A particle in a polyiamond of 35 triangles

·· ▼A ▲B ▼C ▲D ·· ▲E ·· ··
·· ·· ▼F ▲G ▼H ▲I ▼J ▲K ▼L
·· ▼M ▲N ▼O ▲P ▼Q ·· ·· ··
▼R ▲S ▼T ▲U ▼V ▲W ▼X ·· ··
▲Y ▼Z ▲a ▼b ▲c ▼d ▲e ·· ··
▼f ·· ·· ▲g ▼h ·· ▼i ·· ··

These equilateral triangles of side 1 are joined along their common edges. Bound the lowest eigenvalue λ₁ of the continuum −∇² with hard walls. Where is the particle?

Bounds are rounded outwards (lower ones down, upper ones up), and the tabulated levels μ are rounded down. Gaps come from the printed bounds.

The area is 35√3/4, so Faber–Krahn gives λ₁ ≥ 1.198. Along the three lattice directions, chord lengths ℓ are at most (6, 5, 4) in G and V; (5, 4, 4) in T, U and b; (6, 5, 3) in O and P. Each chord costs at least π²/ℓ², |∇ψ|² is 2/3 of the three squared derivatives' sum, and no triangle, listed or not, has a smaller Σ1/ℓ² than the first, so λ₁ ≥ (2π²/3)(1/36 + 1/25 + 1/16) ≥ 0.8571.

Crouzeix–Raviart functions are linear on each triangle and match only at edge midpoints. Their lowest level μ obeys μu = 16u − 4s, where s sums u over the other edges of an edge's two triangles. By Collatz–Wielandt, the largest s/u for any positive u on the 39 inner edges bounds μ from below:

edge | u | s | s/u ≤
AB | 8 | 10 + 16 = 26 | 3.250
BC | 10 | 8 + 16 + 11 = 35 | 3.500
BF | 16 | 8 + 10 + 38 = 56 | 3.500
CD | 11 | 10 + 28 = 38 | 3.455
DH | 28 | 11 + 49 + 40 = 100 | 3.572
EJ | 12 | 29 + 13 = 42 | 3.500
FG | 38 | 16 + 49 + 69 = 134 | 3.527
GH | 49 | 28 + 38 + 69 + 40 = 175 | 3.572
GO | 69 | 38 + 49 + 77 + 82 = 246 | 3.566
HI | 40 | 28 + 49 + 29 + 36 = 142 | 3.550
IJ | 29 | 12 + 40 + 36 + 13 = 101 | 3.483
IQ | 36 | 40 + 29 + 58 = 127 | 3.528
JK | 13 | 12 + 29 + 4 = 45 | 3.462
KL | 4 | 13 | 3.250
MN | 44 | 77 + 80 = 157 | 3.569
NO | 77 | 69 + 44 + 80 + 82 = 275 | 3.572
NT | 80 | 44 + 77 + 71 + 94 = 286 | 3.575
OP | 82 | 69 + 77 + 58 + 89 = 293 | 3.574
PQ | 58 | 36 + 82 + 89 = 207 | 3.569
PV | 89 | 82 + 58 + 98 + 80 = 318 | 3.574
RS | 33 | 71 + 46 = 117 | 3.546
ST | 71 | 80 + 33 + 46 + 94 = 253 | 3.564
SZ | 46 | 33 + 71 + 25 + 35 = 164 | 3.566
TU | 94 | 80 + 71 + 98 + 87 = 336 | 3.575
UV | 98 | 89 + 94 + 87 + 80 = 350 | 3.572
Ub | 87 | 94 + 98 + 53 + 65 = 310 | 3.564
VW | 80 | 89 + 98 + 39 + 59 = 285 | 3.563
WX | 39 | 80 + 59 = 139 | 3.565
Wd | 59 | 80 + 39 + 55 + 35 = 209 | 3.543
YZ | 25 | 46 + 7 + 35 = 88 | 3.520
Yf | 7 | 25 | 3.572
Za | 35 | 46 + 25 + 53 = 124 | 3.543
ab | 53 | 87 + 35 + 65 = 187 | 3.529
bc | 65 | 87 + 53 + 55 + 37 = 232 | 3.570
cd | 55 | 59 + 65 + 37 + 35 = 196 | 3.564
ch | 37 | 65 + 55 + 11 = 131 | 3.541
de | 35 | 59 + 55 + 10 = 124 | 3.543
ei | 10 | 35 | 3.500
gh | 11 | 37 | 3.364

So μ ≥ 16 − 4×143/40 = 17/10, from NT. Liu's bound 1/λ₁ ≤ 1/μ + (0.1893h)² allows for what such functions miss on triangles of side h. With h = 1 it gives λ₁ ≥ 1.602. From above, take a continuous piecewise linear ψ with these values on the lattice with h = 1/2, where dots lie on the wall:

     ·   ·   ·   ·   ·       ·
       ·   1   2   2   ·   ·   ·
         ·   3   5   4   ·   1   ·   ·   ·
           ·   5   8   6   3   1   0   ·
     ·   ·   ·  10  11   6   ·   ·   ·
       ·   5  12  15   9   ·
 ·   ·   ·  13  18  15   ·   ·   ·
   ·   4  11  18  19  12   4   ·
     ·   8  14  17  15   9   ·
   ·   3   7  10  11   8   3   ·
 ·   1   ·   ·   ·   4   ·   1   ·
   ·   ·       ·   1   ·   ·   ·
     ·       ·   ·   ·       ·

With Σψ² = 3853 and Σψψ′ = 9705 over neighbouring pairs, λ₁ ≤ 32(11559 − 9705)/(11559 + 9705) ≤ 2.791. On finer meshes, the same two methods give:

h | edges | μ | lower | upper | gap/upper | time
1/2 | 183 | 2.1154 | 2.076 | 2.779 | 25% | 30 ms
1/4 | 786 | 2.2759 | 2.264 | 2.533 | 11% | 40 ms
1/8 | 3252 | 2.3438 | 2.340 | 2.449 | 4.5% | 90 ms
1/16 | 13224 | 2.372 | 2.371 | 2.417 | 1.9% | 1.1 s (also bounding λ₂ to λ₅)

Given λ₂ ≥ 3.93 from the last mesh, Lehmann–Goerisch with 4317 quartic functions narrows this to 2.39358 ≤ λ₁ ≤ 2.39385.

From the largest down, the probabilities in the best trial state, and in brackets those of the Crouzeix–Raviart eigenvector at h = 1 (both uncertified), are U 16.0% (12.4%), V 12.0% (11.4%), T 10.5% (9.7%), P 8.9% (8.6%), O 8.5% (8.3%), b 8.1% (6.8%), N 6.0% (6.9%), W 4.2% (5.3%), c 3.6% (3.9%), G 3.4% (3.9%), S 3.4% (3.9%), d 3.0% (3.5%) and the other 23 together 12.4% (15.3%). As rounded, they add up to 100.0% (99.9%).